Which operators carry a lower bound: 6 electrons in 6 orbitals of ketene with its C1–H4 and C1–H5 bonds stretched to 1.45 Å

Ketene (C₂H₂O, SMILES C=C=O, with its heavy atoms numbered from the left), with its C1–H4 and C1–H5 bonds stretched from 1.07 to 1.45 Å. Bond lengths in Å: C1–C2 1.29; C2–O 1.16. We keep 6 electrons in 6 localized RHF/def2-SVP orbitals, and freeze the other 16. Filled in the mean field: 1 = σ(C1–H4), 2 = σ(C1–H5), 3 = π(C1–C2). Empty: 4 = π*(C1–C2–O), 5 = σ*(C1–H4), 6 = σ*(C1–H5).

Let a_p and b_p remove an up and a down electron from orbital p, and E_pq = a_p†a_q + b_p†b_q. Then H = Σ h_pq E_pq + ½ Σ (pq|rs) (E_pq E_rs − δ_qr E_ps) is defined by these rounded integrals, with h_pq = h_qp and (pq|rs) = (qp|rs) = (rs|pq). Any others are set to zero. That can drop small repulsion integrals, apart from their mean field, which we add to h. With that and the rounding, this H is only a model of the active space. Energies are in millihartree.
h11 = −2555, h22 = −2555, h33 = −2373, h44 = −1785, h55 = −2050, h66 = −2050, h12 = −111, h15 = −359, h16 = −14, h25 = −14, h26 = −359, h34 = −313, h56 = 4
(11|11) = 571, (11|22) = 342, (11|33) = 375, (11|44) = 333, (11|55) = 557, (11|66) = 346, (22|22) = 571, (22|33) = 375, (22|44) = 333, (22|55) = 346, (22|66) = 557, (33|33) = 481, (33|44) = 452, (33|55) = 370, (33|66) = 370, (44|44) = 500, (44|55) = 327, (44|66) = 327, (55|55) = 590, (55|66) = 351, (66|66) = 590
(12|12) = 15, (13|13) = 21, (14|14) = 16, (15|15) = 155, (16|16) = 16, (23|23) = 21, (24|24) = 16, (25|25) = 16, (26|26) = 155, (34|34) = 118, (35|35) = 14, (36|36) = 14, (45|45) = 12, (46|46) = 12, (56|56) = 17
(11|12) = 20, (11|15) = 16, (11|16) = −7, (11|25) = 26, (11|26) = 90, (11|34) = 80, (22|12) = 20, (22|15) = 90, (22|16) = 26, (22|25) = −7, (22|26) = 16, (22|34) = 80, (33|12) = 5, (33|15) = 96, (33|16) = −6, (33|25) = −6, (33|26) = 96, (33|34) = 24, (33|56) = −19, (44|12) = 2, (44|15) = 82, (44|16) = −4, (44|25) = −4, (44|26) = 82, (44|34) = −42, (44|56) = −16, (55|12) = 16, (55|15) = −10, (55|16) = −8, (55|25) = 24, (55|26) = 96, (55|34) = 85, (55|56) = −2, (66|12) = 16, (66|15) = 96, (66|16) = 24, (66|25) = −8, (66|26) = −10, (66|34) = 85, (66|56) = −2
(12|15) = 14, (12|16) = 12, (12|25) = 12, (12|26) = 14, (12|34) = 17, (12|56) = 11, (13|14) = 16, (13|23) = 8, (13|24) = 10, (13|35) = 15, (13|36) = 5, (13|45) = 14, (13|46) = 7, (14|23) = 10, (14|24) = 9, (14|35) = 12, (14|36) = 6, (14|45) = 13, (14|46) = 7, (15|16) = 6, (15|25) = −4, (15|26) = 43, (15|34) = 35, (15|56) = −10, (16|25) = 9, (16|26) = −4, (16|34) = 9, (16|56) = 13, (23|24) = 16, (23|35) = 5, (23|36) = 15, (23|45) = 7, (23|46) = 14, (24|35) = 6, (24|36) = 12, (24|45) = 7, (24|46) = 13, (25|26) = 6, (25|34) = 9, (25|56) = 13, (26|34) = 35, (26|56) = −10, (34|56) = 4, (35|36) = 3, (35|45) = 13, (35|46) = 4, (36|45) = 4, (36|46) = 13, (45|46) = 5

E₀ is the lowest energy of this finite-basis H for 6 electrons with total spin 0. ⟨H⟩ is linear in the moments γ_pq = ⟨E_pq⟩ and Γ(pq|rs) = ⟨E_pq E_rs⟩ − δ_qr γ_ps, the spin-free one- and two-electron reduced density matrices (RDMs). As H is real, we can take the state to be real, with γ_pq = γ_qp and Γ(pq|rs) = Γ(rs|pq) = Γ(qp|sr). Minimizing ⟨H⟩ over all values of the moments that meet a chosen set of necessary conditions is a semidefinite program, and gives a lower bound (the variational 2-RDM method, or bootstrap).

Our operators are the excitations E_pq, the triplet excitations M_pq = √6 b_p†a_q, the singlet pairs S_pq = b_q a_p + b_p a_q, the triplet pairs T_pq = √6 a_q a_p, the hole pairs S† and T†, and c_p = √2 a_p and c†. The square roots only clear fractions. Averaging a state over all directions of its spin leaves γ and Γ unchanged, so we always do so, for trial states too. Then γ and Γ determine the averages of our operators' products. Normal ordering gives
⟨E_pq†E_rs⟩ = δ_pr γ_qs + Γ(qp|rs)
⟨M_pq†M_rs⟩ = 3δ_pr γ_qs − Γ(qp|rs) − 2Γ(qs|rp)
⟨S_pq†S_rs⟩ = Γ(pr|qs) + Γ(ps|qr)
For holes, add 2δ_pq w_rs + 2δ_rs w_pq − δ_ps w_rq − δ_rq w_ps to each Γ(pq|rs), where w = δ − γ.

The N-representability conditions that we impose are:
- Sum rules, two for the number of electrons and one for the total spin: Σ γ_pp = 6, Σ_r Γ(pq|rr) = 5γ_pq and Σ_r Γ(pr|rq) = −γ_pq.
- Box bounds: 0 ≤ γ_pp ≤ 2, 0 ≤ Γ(pp|qq) ≤ 4, and any other γ is within ±1 and Γ within ±2.
- ⟨A†A⟩ ≥ 0 for each single operator A above.
- The square O†O has ⟨O†O⟩ ≥ 0 for every real combination O of the operators in a chosen basis, so that their moment matrix ⟨A†B⟩ is positive semidefinite. It has a block for each type of operator, and the constant 1 counts as type E. Complete blocks give the P (S, T), Q (S†, T†) and G (E, M) conditions.

This H is small enough to diagonalize, so we do that first. To make a trial state, we take the main kets of the exact lowest state, and optimize and round their amplitudes. This trial state, which we don't normalize, gives an upper bound. In its kets, pq creates the singlet pair a_p†b_q† + a_q†b_p†, and pp creates a_p†b_p†.
ψ = 200|11 22 33⟩ − 29|11 33 66⟩ − 29|22 33 55⟩ − 26|11 22 44⟩ + 5|11 23 46⟩ + 5|13 22 45⟩ + 4|11 44 66⟩ + 4|22 44 55⟩ + 4|33 55 66⟩ − 3|11 22 34⟩ + 3|12 33 56⟩ − 2|11 33 55⟩ − 2|11 33 56⟩ − 2|12 33 55⟩ − 2|12 33 66⟩ − 2|15 26 33⟩ − 2|22 33 56⟩ − 2|22 33 66⟩ + |11 23 45⟩ − |11 26 34⟩ + |13 22 46⟩ − |13 45 66⟩ − |15 22 34⟩ − |23 46 55⟩
Its energy is U ≈ −9158.798, and its correlation energy, counted from its first ket, is 70. The orbitals hold 1.95, 1.95, 1.96, 0.04, 0.05 and 0.05 electrons. By the gap we mean U minus the lower bound, and by a gain or loss a rise or fall of the lower bound. We also use E₀ to judge our progress and decide when to stop.

We start with all 157 operators in the basis. The bound is then −9165.55, and the gap is 6.75. Adding the T1 and T2 conditions as well, ⟨O†O + OO†⟩ ≥ 0 for every cubic O, would leave 1.309. The question is which of our operators the bound needs, if we let the gap grow to a limit of about 34. Choices are made before rounding, and ties or very near ties are broken arbitrarily. Gains, losses and computed bounds follow from the rounded gaps, so a very small gain or loss shows as zero. Moments, matrix entries, weights and other diagnostics are each rounded from unrounded values, so they can disagree in the last digits, or show as zero when small. Numbers are computed in floating point unless they are called proved. Proved bounds are rounded outwards, and the windows between them come from the printed numbers, as do percentages. By the minimizer we mean the optimal moments, taken near their analytic centre if they aren't unique.

Leaving aside the smallest blocks:
block | operators | gap without it | gap with no other block
E | 37 | 144.3 | 76.0
M | 36 | 16.48 | 837
S | 21 | 9.71 | 1735
S† | 21 | 9.29 | 1763
T | 15 | 6.90 | 8252
T† | 15 | 6.76 | 8138

The dual solution is a certificate: it writes ⟨H⟩ as the bound plus nonnegative terms, such as weighted squares. A term's slack is its value in ψ, so the slacks add up to the gap and show where the bound, or ψ, falls short. In a tight certificate, an operator's square can therefore have a large weight only if the operator nearly annihilates ψ. A certificate's split into squares isn't unique, so squares that we quote in different places can come from different splits.

These are some of the certificate's main squares:
weight | operator | slack
267 | E15 − 0.26 E55 − 0.25 E11 + 0.43 + … | 0.4
260 | E26 − 0.27 E66 − 0.26 E22 + 0.36 + … | 0.4
180 | E66 + 0.99 E22 + 0.57 E34 − 2.61 + … | 0.3
161 | E55 + E11 + 0.43 E34 − 1.97 + … | 0.3
90 | E34 + 0.14 E43 + 0.09 E12 + 0.09 E21 + … | 0.3
54 | M15 − 0.32 M33 − 0.27 M66 − 0.27 M22 + … | 0.1
54 | M26 + 0.3 M66 − 0.15 M62 + 0.14 M22 + … | 0.1
38 | M34 + 0.2 M44 − 0.14 M43 − 0.13 M33 + … | 0.3
32 | S44 + 0.23 S55 + 0.23 S66 − 0.2 S34 + … | 0.4
The sum E11 + E55 counts the electrons in σ(C1–H4) and σ*(C1–H4) together, and that number fluctuates much less than its parts: its variance is 0.0017 in ψ, against 0.086 for E55 alone.
The sum E22 + E66 counts the electrons in σ(C1–H5) and σ*(C1–H5) together, and that number fluctuates much less than its parts: its variance is 0.0017 in ψ, against 0.086 for E66 alone.
The sum E22 + E66 counts the electrons in σ(C1–H5) and σ*(C1–H5) together, and that number fluctuates much less than its parts: its variance is 0.0017 in ψ, against 0.086 for E22 alone.

We first remove the whole of blocks T†, c and c†, which leaves a gap of 6.76. We then try removing each operator in turn, and drop E44, M13, M14, M23, M24, M31, M32, M35, M36, M41, M42, M45, M46, M53, M54, M55, M56, M63, M64, M65, S14, S16, S24, S25, S35, S36, S14†, S16†, S24†, S25†, S35†, S36†, S56†, T12, T13, T14, T23, T24, T35, T36, T45, T46 and T56, which add little. That leaves a gap of 6.90. From here we remove one operator at a time. Removing an operator is like adding an infinite ε to its diagonal entry in the moment matrix. As ε grows, the bound falls at the rate Z, the operator's diagonal entry in the certificate's Gram matrix. But Z shrinks as other operators take over, at first over the range r = −Z/(dZ/dε). So Zr is a rough guide to the loss. It is usually too low, and far too low if the others can't take over fully. One extra solve gives Z and r for every operator, from the interior-point solver's Hessian on the central path at a barrier weight of gap/200. The first time, we try every removal by solving again. After that we try the four with the least Zr, five at random, and those that lost least when last tried. We take the one that loses least, and the tables show it with a random sample of the others that we tried.

With 87 operators left, the gap is 6.90. We try 87 removals, and show 8.
operator | Z | r | Zr | loss
E11 | 154 | 0.021 | 3.2 | 2.91
E25 | 13 | 0.011 | 0.14 | 1.86
E46 | 9.0 | 0.025 | 0.23 | 2.34
E55 | 157 | 0.020 | 3.1 | 3.10
S13 | 0.089 | 0.85 | 0.076 | 0.07
S15 | 12 | 0.0072 | 0.086 | 0.26
S46 | 8.1 | 0.010 | 0.081 | 0.18
S11† | 17 | 0.0093 | 0.16 | 1.97
We remove S13, which takes a singlet pair from σ(C1–H4) and π(C1–C2).
The new minimizer has Γ(46|64) = −0.007 (0.002 in ψ; coefficient 12 in ⟨H⟩, counting every term with this moment) and Γ(45|54) = −0.007 (0.002 in ψ; coefficient 12 in ⟨H⟩). For A = S45, B = S46, C = S13 and D = S23,
⟨A†A⟩ = Γ(44|55) + Γ(45|54) = 0.008
⟨A†B⟩ = Γ(44|56) + Γ(45|64) = 0.0021, ⟨B†B⟩ = Γ(44|66) + Γ(46|64) = 0.009
⟨A†C⟩ = Γ(14|35) + Γ(15|34) = −0.114, ⟨B†C⟩ = Γ(14|36) + Γ(16|34) = −0.088, ⟨C†C⟩ = Γ(11|33) + Γ(13|31) = 1.91
⟨A†D⟩ = Γ(24|35) + Γ(25|34) = −0.086, ⟨B†D⟩ = Γ(24|36) + Γ(26|34) = −0.113, ⟨C†D⟩ = Γ(12|33) + Γ(13|32) = 0.01, ⟨D†D⟩ = Γ(22|33) + Γ(23|32) = 1.91
So O = A + B + 0.1C + 0.1D has ⟨O†O⟩ = −0.021, against 0.0057 in ψ.

Next we remove S23, which leaves a gap of 7.01.

With 85 operators left, the gap is 7.01. We try 11 removals, and show 7.
operator | Z | r | Zr | loss
E45 | 8.7 | 0.024 | 0.21 | 2.31
S12 | 0.18 | 1.8 | 0.32 | 0.31
S15 | 11 | 0.0070 | 0.077 | 0.20
S34 | 19 | 0.0059 | 0.11 | 0.10
S45 | 2.4 | 0.018 | 0.043 | 0.08
S46 | 2.4 | 0.018 | 0.043 | 0.08
S44† | 0.39 | 0.60 | 0.23 | 1.00
We remove S45, which takes a singlet pair from π*(C1–C2–O) and σ*(C1–H4). That makes E33 matter more: its loss rises from 0.40 to 8.66.
The new minimizer has Γ(44|56) = −0.037 (0.00 in ψ; coefficient −32 in ⟨H⟩), Γ(44|55) = 0.015, Γ(44|66) = 0.015, Γ(45|54) = −0.006, Γ(45|64) = 0.003 and Γ(46|64) = −0.006. For O = S45 + S46,
⟨O†O⟩ = [Γ(44|55) + Γ(45|54)] + [Γ(44|66) + Γ(46|64)] + 2[Γ(44|56) + Γ(45|64)] = 0.009 + 0.009 − 0.068 = −0.050, against 0.018 in ψ.

Next we remove these, with the gap after each: S46 → 7.09; M44 → 7.19; S26† → 7.34.

With 81 operators left, the gap is 7.34. We try 12 removals, and show 7.
operator | Z | r | Zr | loss
1 | 1351 | 0.0012 | 1.6 | 2.91
E21 | 16 | 0.052 | 0.83 | 1.88
M16 | 2.1 | 0.040 | 0.084 | 0.22
M21 | 0.95 | 0.11 | 0.10 | 0.13
M66 | 10 | 0.019 | 0.19 | 0.18
S56 | 5.9 | 0.018 | 0.11 | 0.24
S45† | 0.13 | 0.94 | 0.12 | 0.16
We remove M21, which moves an electron from σ(C1–H4) to σ(C1–H5) and flips its spin.
The new minimizer has Γ(11|12) = −0.007 (0.001 in ψ; coefficient 40 in ⟨H⟩) and Γ(13|32) = 0.015 (−0.002 in ψ; coefficient 16 in ⟨H⟩). For A = M11, B = M33, C = M12 and D = M21,
⟨A†A⟩ = 3γ11 − 3Γ(11|11) = 0.0055
⟨A†B⟩ = −Γ(11|33) − 2Γ(13|31) = −0.0070, ⟨B†B⟩ = 3γ33 − 3Γ(33|33) = 0.016
⟨A†C⟩ = 3γ12 − 3Γ(11|12) = 0.0149, ⟨B†C⟩ = −Γ(12|33) − 2Γ(13|32) = −0.024, ⟨C†C⟩ = 3γ22 − 2Γ(11|22) − Γ(12|21) = 0.123
⟨A†D⟩ = −3Γ(11|12) = 0.0208, ⟨B†D⟩ = −Γ(12|33) − 2Γ(13|32) = −0.024, ⟨C†D⟩ = −3Γ(12|12) = −0.039, ⟨D†D⟩ = 3γ11 − 2Γ(11|22) − Γ(12|21) = 0.126
So O = A − 0.5B − 0.3C − 0.3D has ⟨O†O⟩ = −0.0039, against 0.046 in ψ.

Next we remove S46†, which leaves a gap of 7.64.

With 79 operators left, the gap is 7.64. We try 11 removals, and show 8.
operator | Z | r | Zr | loss
E13 | 19 | 0.041 | 0.78 | 1.72
E43 | 5.4 | 1.5 | 8.1 | 20.17
E51 | 7.8 | 1.3 | 10 | 23.6
E53 | 0.14 | 1.5 | 0.21 | 0.28
M12 | 0.85 | 0.12 | 0.10 | 0.19
M61 | 0.057 | 4.2 | 0.24 | 0.33
S56 | 5.2 | 0.018 | 0.094 | 0.18
S45† | 0.084 | 1.0 | 0.084 | 0.07
We remove S45†, which puts a singlet pair into π*(C1–C2–O) and σ*(C1–H4).
The new minimizer has Γ(12|33) = −0.022 (0.008 in ψ; coefficient 10 in ⟨H⟩) and Γ(22|33) = 3.808 (3.832 in ψ). For A = S13†, B = S23† and C = S45†,
⟨A†A⟩ = 2 − γ11 − γ33 + Γ(11|33) + Γ(13|31) = 0.005
⟨A†B⟩ = −γ12 + Γ(12|33) + Γ(13|32) = −0.004, ⟨B†B⟩ = 2 − γ22 − γ33 + Γ(22|33) + Γ(23|32) = 0.004
⟨A†C⟩ = Γ(14|35) + Γ(15|34) = −0.12, ⟨B†C⟩ = Γ(24|35) + Γ(25|34) = −0.10, ⟨C†C⟩ = 2 − γ44 − γ55 + Γ(44|55) + Γ(45|54) = 1.91
So O = A + B + 0.1C has ⟨O†O⟩ = −0.024, against 0.012 in ψ.

Next we remove these, with the gap after each: S13† → 7.81; S23† → 7.81.

With 76 operators left, the gap is 7.81. We try 10 removals, and show 5.
operator | Z | r | Zr | loss
E16 | 28 | 0.031 | 0.87 | 3.43
E25 | 19 | 0.019 | 0.36 | 3.11
M12 | 1.1 | 0.11 | 0.12 | 0.16
S56 | 5.4 | 0.018 | 0.10 | 0.15
S11† | 16 | 0.013 | 0.21 | 1.75
We remove S56, which takes a singlet pair from σ*(C1–H4) and σ*(C1–H5). That makes the constant matter more: its loss rises from 3.57 to 5.36.
The new minimizer has Γ(45|46) = −0.008 (0.000 in ψ; coefficient 10 in ⟨H⟩), Γ(35|36) = −0.034 (0.000 in ψ; coefficient 6 in ⟨H⟩), Γ(33|33) = 1.95, Γ(34|34) = −0.28, Γ(44|44) = 0.044, Γ(55|66) = 0.008 and Γ(56|65) = −0.006. For O = S56 + 0.8 S44 + 0.1 S33,
⟨O†O⟩ = [Γ(55|66) + Γ(56|65)] + 1.28Γ(44|44) + 0.02Γ(33|33) + 3.2Γ(45|46) + 0.4Γ(35|36) + 0.32Γ(34|34) = 0.002 + 0.056 + 0.039 − 0.026 − 0.014 − 0.090 = −0.033, against 0.0049 in ψ.

Next we remove these, with the gap after each: M16 → 8.10; M12 → 8.25; M11 → 8.40; M33 → 8.54; M22 → 8.66; M66 → 8.82; S34† → 9.04; S12† → 9.18; M25 → 9.41; T25 → 9.65; T16 → 9.85.

With 64 operators left, the gap is 9.85. We try 10 removals, and show 6.
operator | Z | r | Zr | loss
E24 | 41 | 0.071 | 2.9 | 24.6
E25 | 31 | 0.029 | 0.90 | 38.7
E64 | 20 | 0.045 | 0.90 | 2.04
M15 | 48 | 0.040 | 1.9 | 4.40
S26 | 33 | 0.015 | 0.50 | 0.92
S15† | 8.7 | 0.013 | 0.11 | 0.28
We remove S15†, which puts a singlet pair into σ(C1–H4) and σ*(C1–H4).
The new minimizer has Γ(13|53) = −0.012 (0.000 in ψ; coefficient 30 in ⟨H⟩) and Γ(34|34) = −0.29 (−0.25 in ψ; coefficient 118 in ⟨H⟩). For A = S15†, B = S33† and C = S44†,
⟨A†A⟩ = 2 − γ11 − γ55 + Γ(11|55) + Γ(15|51) = 0.007
⟨A†B⟩ = 2Γ(13|53) = −0.025, ⟨B†B⟩ = 4 − 4γ33 + 2Γ(33|33) = 0.097
⟨A†C⟩ = 2Γ(14|54) = 0.00, ⟨B†C⟩ = 2Γ(34|34) = −0.59, ⟨C†C⟩ = 4 − 4γ44 + 2Γ(44|44) = 3.90
So O = A + B + 0.14C has ⟨O†O⟩ = −0.035, against 0.0059 in ψ.

Next we remove these, with the gap after each: M52 → 10.47; M61 → 10.79; S12 → 11.13; E53 → 11.63; S26 → 12.26.

With 58 operators left, the gap is 12.26. We try 10 removals, and show 8.
operator | Z | r | Zr | loss
E22 | 128 | 0.031 | 4.0 | 257.9
E45 | 17 | 0.066 | 1.1 | 2.69
S15 | 13 | 0.017 | 0.22 | 0.19
S66 | 15 | 0.020 | 0.30 | 1.33
S44† | 0.75 | 1.2 | 0.90 | 0.96
S55† | 0.82 | 0.52 | 0.43 | 0.78
S66† | 0.63 | 0.45 | 0.28 | 0.71
T15 | 22 | 0.062 | 1.4 | 2.91
We remove S15, which takes a singlet pair from σ(C1–H4) and σ*(C1–H4).
The new minimizer has Γ(16|56) = −0.012 (0.000 in ψ; coefficient 26 in ⟨H⟩), Γ(26|26) = −0.315 (−0.282 in ψ; coefficient 155 in ⟨H⟩), Γ(11|55) = 0.003, Γ(12|52) = −0.011, Γ(15|51) = 0.003, Γ(22|22) = 1.95 and Γ(66|66) = 0.055. For O = S15 + S66 + 0.2 S22,
⟨O†O⟩ = [Γ(11|55) + Γ(15|51)] + 2Γ(66|66) + 0.08Γ(22|22) + 4Γ(16|56) + 0.8Γ(12|52) + 0.8Γ(26|26) = 0.006 + 0.110 + 0.156 − 0.048 − 0.009 − 0.252 = −0.037, against 0.018 in ψ.

Next we remove these, with the gap after each: S34 → 13.15; S66† → 13.94.

With 55 operators left, the gap is 13.94. We try 11 removals, and show 7.
operator | Z | r | Zr | loss
E51 | 10 | 1.7 | 17 | 28.5
E66 | 182 | 0.094 | 17 | 659
M34 | 9.0 | 0.039 | 0.35 | 4.38
S22 | 1.1 | 0.90 | 1.0 | 3.85
S11† | 16 | 0.019 | 0.30 | 0.96
S22† | 1.3 | 0.16 | 0.21 | 0.48
T26 | 15 | 0.037 | 0.56 | 1.71
We remove S22†, which puts a singlet pair into σ(C1–H5).
The new minimizer has Γ(34|34) = −0.31 (−0.25 in ψ; coefficient 118 in ⟨H⟩) and Γ(23|23) = −0.022 (0.000 in ψ; coefficient 21 in ⟨H⟩). For A = S33†, B = S22† and C = S44†,
⟨A†A⟩ = 4 − 4γ33 + 2Γ(33|33) = 0.101
⟨A†B⟩ = 2Γ(23|23) = −0.045, ⟨B†B⟩ = 4 − 4γ22 + 2Γ(22|22) = 0.10
⟨A†C⟩ = 2Γ(34|34) = −0.62, ⟨B†C⟩ = 2Γ(24|24) = −0.16, ⟨C†C⟩ = 4 − 4γ44 + 2Γ(44|44) = 3.88
So O = A + 0.5B + 0.2C has ⟨O†O⟩ = −0.044, against 0.040 in ψ.

Next we remove S55†, which leaves a gap of 14.88.

With 53 operators left, the gap is 14.88. We try 10 removals, and show 6.
operator | Z | r | Zr | loss
E63 | 0.43 | 3.0 | 1.3 | 12.85
E66 | 183 | 0.10 | 18 | 664
S55 | 27 | 0.050 | 1.4 | 30.6
S11† | 1.4 | 0.17 | 0.24 | 0.52
S44† | 0.63 | 1.3 | 0.82 | 0.70
T26 | 14 | 0.026 | 0.36 | 1.22
We remove S11†, which puts a singlet pair into σ(C1–H4).
The new minimizer has Γ(13|13) = −0.034 (0.000 in ψ; coefficient 21 in ⟨H⟩), Γ(33|33) = 1.930 (1.954 in ψ), Γ(34|34) = −0.312 (−0.25 in ψ; coefficient 118 in ⟨H⟩), γ11 = 1.943, γ33 = 1.940, γ44 = 0.06, Γ(11|11) = 1.940, Γ(14|14) = −0.04 and Γ(44|44) = 0.05. For O = S33† + 0.5 S11† + 0.2 S44†,
⟨O†O⟩ = [4 − 4γ33 + 2Γ(33|33)] + 0.25[4 − 4γ11 + 2Γ(11|11)] + 0.04[4 − 4γ44 + 2Γ(44|44)] + 2Γ(13|13) + 0.8Γ(34|34) + 0.4Γ(14|14) = 0.100 + 0.027 + 0.154 − 0.068 − 0.250 − 0.016 = −0.053, against 0.040 in ψ.

Next we remove these, with the gap after each: S44† → 15.58; S33† → 15.58; T26 → 16.83; E41 → 17.94; T15 → 19.95; T34 → 19.95.

With 46 operators left, the gap is 19.95. We try 10 removals, and show 8.
operator | Z | r | Zr | loss
E22 | 202 | 0.14 | 28 | 640
E32 | 13 | 0.14 | 1.8 | 74.0
E33 | 21 | 0.90 | 19 | 414
E45 | 28 | 0.038 | 1.1 | 53.7
E52 | 0.53 | 2.6 | 1.4 | 2.68
E61 | 0.58 | 2.9 | 1.7 | 3.28
M15 | 33 | 0.11 | 3.6 | 7.16
S66 | 30 | 0.032 | 1.0 | 3.30
We remove E52, which moves an electron from σ(C1–H5) to σ*(C1–H4).
The new minimizer has Γ(25|34) = −0.20 (−0.01 in ψ; coefficient 18 in ⟨H⟩) and Γ(34|34) = −0.31 (−0.25 in ψ; coefficient 118 in ⟨H⟩). For A = E34, B = E15, C = E43 and D = E52,
⟨A†A⟩ = γ44 + Γ(34|43) = 0.0676
⟨A†B⟩ = Γ(15|43) = 0.020, ⟨B†B⟩ = γ55 + Γ(15|51) = 0.062
⟨A†C⟩ = Γ(34|34) = −0.311, ⟨B†C⟩ = Γ(15|34) = −0.055, ⟨C†C⟩ = γ33 + Γ(34|43) = 1.94
⟨A†D⟩ = Γ(25|34) = −0.196, ⟨B†D⟩ = Γ(15|25) = 0.11, ⟨C†D⟩ = Γ(25|43) = 0.03, ⟨D†D⟩ = γ22 + Γ(25|52) = 1.91
So O = A − 0.3B + 0.15C + 0.1D has ⟨O†O⟩ = −0.0093, against 0.021 in ψ.

Next we remove these, with the gap after each: E61 → 25.92; M34 → 30.1.

With 43 operators left, the gap is 30.1. We try 15 removals, and show 6.
operator | Z | r | Zr | loss
E12 | 21 | 0.13 | 2.7 | 73.9
E14 | 53 | 0.21 | 11 | 357
E46 | 13 | 0.057 | 0.74 | 48.3
M15 | 46 | 0.30 | 14 | 49.2
M43 | 0.89 | 15 | 13 | 47.3
M62 | 1.3 | 2.3 | 3.0 | 3.4
We remove M62, which moves an electron from σ(C1–H5) to σ*(C1–H5) and flips its spin.
The new minimizer has Γ(16|25) = −0.22 (−0.01 in ψ; coefficient 18 in ⟨H⟩) and Γ(26|26) = −0.36 (−0.28 in ψ; coefficient 155 in ⟨H⟩). For A = M26, B = M15, C = M51 and D = M62,
⟨A†A⟩ = 3γ66 − 2Γ(22|66) − Γ(26|62) = 0.15
⟨A†B⟩ = −2Γ(12|65) − Γ(15|62) = 0.07, ⟨B†B⟩ = 3γ55 − 2Γ(11|55) − Γ(15|51) = 0.19
⟨A†C⟩ = −Γ(15|26) − 2Γ(16|25) = 0.52, ⟨B†C⟩ = −3Γ(15|15) = 0.88, ⟨C†C⟩ = 3γ11 − 2Γ(11|55) − Γ(15|51) = 5.77
⟨A†D⟩ = −3Γ(26|26) = 1.08, ⟨B†D⟩ = −Γ(15|26) − 2Γ(16|25) = 0.52, ⟨C†D⟩ = −2Γ(12|65) − Γ(15|62) = 0.07, ⟨D†D⟩ = 3γ22 − 2Γ(22|66) − Γ(26|62) = 5.74
So O = A + 0.6B − 0.2C − 0.2D has ⟨O†O⟩ = −0.21, against 0.080 in ψ.

Every removal that we try now would take the gap past our limit, so we stop. A check of all the removals shows that the cheapest, of E64, would raise it to 56.7. We end with these 42 operators, for which the bound is −9192.3 and the gap is 33.5:
Block E: all but E41, E44, E52, E53 and E61
Block M: M15, M26, M43, M51
Block S: S11, S22, S33, S44, S55, S66

Losses don't add. Two operators that can stand in for each other lose more together than the sum, and two that need each other lose less. We try a random 40 of the 649 pairs that share an orbital or a block. These are the three that lose most relative to the sum, the two that lose least, and three more at random:
A | B | without A | without B | without both
1 | E25 | 431 | 527 | 1057
E13 | E55 | 92.3 | 722 | 879
E14 | E63 | 357 | 35.9 | 370
E16 | E56 | 524 | 59.0 | 591
E23 | E35 | 92.2 | 272 | 343
E42 | S44 | 57.0 | 43.6 | 129.8
E63 | S66 | 35.9 | 45.1 | 105.1
E64 | S44 | 23.2 | 43.6 | 90.4

The sum-of-squares certificate for the conditions that we chose, rounded to rational numbers and verified in exact arithmetic, proves E₀ ≥ −9192.3. These are some of its main squares:
weight | operator | slack
216 | E15 − 0.37 E55 + 0.29 E26 + 0.42 + … | 1.0
198 | E26 − 0.42 E66 − 0.3 E22 + 0.37 + … | 1.7
159 | E11 + 0.96 E55 + 0.72 E34 − 2.88 + … | 1.8
138 | E22 + 0.87 E66 + 0.6 E34 − 2.28 + … | 1.5
83 | S66 + 0.2 S22 + 0.09 S55 + 0.08 S44 + … | 1.3
54 | M15 + 0.44 M26 − 0.19 M51 − 0.11 M43 | 4.3
Since E15 takes an electron from the nearly empty σ*(C1–H4), it nearly annihilates ψ, and its square averages to only 0.046 there.

With the trial state, we have proved −9192.3 ≤ E₀ ≤ −9158.7, a window of 33.6, or 48% of ψ's correlation energy. Our earlier diagonalization gave E₀ ≈ −9160.0, so the lower bound is off by 32.3 and the upper by 1.3.